Ising model on the two-sublattice honeycomb lattice, with J₁, J₂ and J₃

The infinite two-sublattice honeycomb lattice consists of the integer points (x, y) with x − y ≡ 1 (type A) or 2 (type B) mod 3, with metric R² = x² + xy + y². Each site has a spin σ = ±1, and H = Σ J σᵢσⱼ, counting each pair once, with couplings labelled by symmetry class.

class | R² | example | pairs per site
1 | 1 | (1,0) to (0,1), A–B | 3/2
2 | 3 | (1,0) to (0,2), A–A | 3/2
3 | 4 | (1,0) to (−1,0), A–B | 3/2

Bound the ground-state energy per site, E₀, for (J₁, J₂, J₃) = (4, 3, 1), (3, 1, −1) and (−5, 2, 1).

With spatial averages C = ⟨σᵢσⱼ⟩, the energy per site is E = (3/2)J₁C₁ + (3/2)J₂C₂ + (3/2)J₃C₃. An inequality that holds in every state of a small cluster can be averaged over all the cluster's symmetry images. That makes it a linear constraint on these moments in any configuration, periodic or not. Below, a, b, c, … are the values on a cluster's sites, in order, and brackets give the classes of their pairs. Each step adds a constraint that the last optimum violates, and minimizes E again. The steps were picked from a wider search, with the final certificate known.

For (4, 3, 1), E = 6C₁ + (9/2)C₂ + (3/2)C₃. Term by term, E ≥ −12 at the moments (C₁, C₂, C₃) = (−1, −1, −1).
On the triangle a (1,0), b (0,1), c (0,2) [ab, bc in class 1; ac in 2], ⟨(a+b+c)²⟩ = 3 + 4C₁ + 2C₂ ≥ 1, as the sum is odd, so L₁ = 1 + 2C₁ + C₂ ≥ 0. It was −2 at the last optimum; now linear programming gives E ≥ −6 at (0, −1, −1).
On the right triangle a (0,−1), b (1,0), c (0,1) [bc in 1; ab in 2; ac in 3], (a+b+c)² ≥ 1 gives L₂ = 1 + C₁ + C₂ + C₃ ≥ 0. It was −1; now E ≥ −9/2 at (0, −1, 0).
On (1,0), (−1,1), (0,2) [all pairs in class 2], (a+b+c)² ≥ 1 gives L₃ = 1 + 3C₂ ≥ 0. It was −2; now E ≥ −4 at (−1/3, −1/3, −1/3).
The certificate is E + 4 = (9/4)L₁ + (3/2)L₂ + (1/4)L₃, in which no term is negative. From above, a search of periodic cells suggests σ = −1 only at (1,0), (0,2), with periods (3,0), (0,3) (6-site √3×√3 cell). Per cell 6 of 9, 6 of 9 and 6 of 9 pairs are antiparallel, which matches the optimum, so E₀ = −4.
Relative to the ordering energy (a uniformly random configuration’s energy minus this one’s), 4, the gap went 200%, 50%, 13%, 0, and dropping one constraint reopens it to 75% (L₁), 25% (L₂) or 13% (L₃). The simpler choice of σ = −1 on type A and σ = +1 on type B has moments (−1, 1, −1), so the certificate's nonzero term is L₃ = 4, and it lies (1/4)·4 = 1 above the lower bound.

For (3, 1, −1), E = (9/2)C₁ + (3/2)C₂ − (3/2)C₃. With L₁ to L₃, E ≥ −9/2 at (−1, 1, 1).
On the sites of L₂, (b+c−a)² ≥ 1 gives L₄ = 1 + C₁ − C₂ − C₃ ≥ 0. It was −2; now E ≥ −7/2 at (−1/3, −1/3, 1).
The certificate is E + 7/2 = 2L₁ + (1/2)L₄ + (1 − C₃). Take σ = −1 only where x + y ≡ 0 mod 2 (4-site cell). Per cell 4 of 6, 4 of 6 and 0 of 6 pairs are antiparallel, which matches the optimum, so E₀ = −7/2.
Relative to the ordering energy, 7/2, the gap went 29%, 0, and dropping one constraint reopens it to 57% (L₁) or 29% (L₄). For general couplings the multipliers are (J₁ + J₂)/2 on L₁, (J₁ − 2J₂)/2 on L₄ and (2J₂ − J₁ − 3J₃)/2 on (1 − C₃). Varying J₃ alone, the proof holds for J₃ ≤ −1/3. Above −1/3 the structure is beaten by σ = −1 on type A and σ = +1 on type B, with moments (−1, 1, −1).

For (−5, 2, 1), E = −(15/2)C₁ + 3C₂ + (3/2)C₃. With L₁ to L₄, E ≥ −10 at (1, −1/3, −1).
On the sites of L₁, (a−b+c)² ≥ 1 gives L₅ = 1 − 2C₁ + C₂ ≥ 0. It was −4/3; now E ≥ −6 at (1, 1, −1).
On the sites of L₂, (a−b+c)² ≥ 1 gives L₆ = 1 − C₁ − C₂ + C₃ ≥ 0. It was −2; now E ≥ −5 at (1/3, −1/3, −1).
The certificate is E + 5 = (7/2)L₅ + (1/2)L₆ + (1 + C₃). Take σ = −1 only where x − y ≡ 1, 2 mod 6 (4-site cell). Per cell 2 of 6, 4 of 6 and 6 of 6 pairs are antiparallel, which matches the optimum, so E₀ = −5.
Relative to the ordering energy, 5, the gap went 100%, 20%, 0, and dropping one constraint reopens it to 80% (L₅) or 20% (L₆). As C₂ = −1/3 + (1/3)L₅ − (2/3)L₆ + (2/3)(1 + C₃), any configuration within ε of E₀ has −1/3 − (4/3)ε ≤ C₂ ≤ −1/3 + (2/3)ε.

The searches whose results were kept took 0.8 s.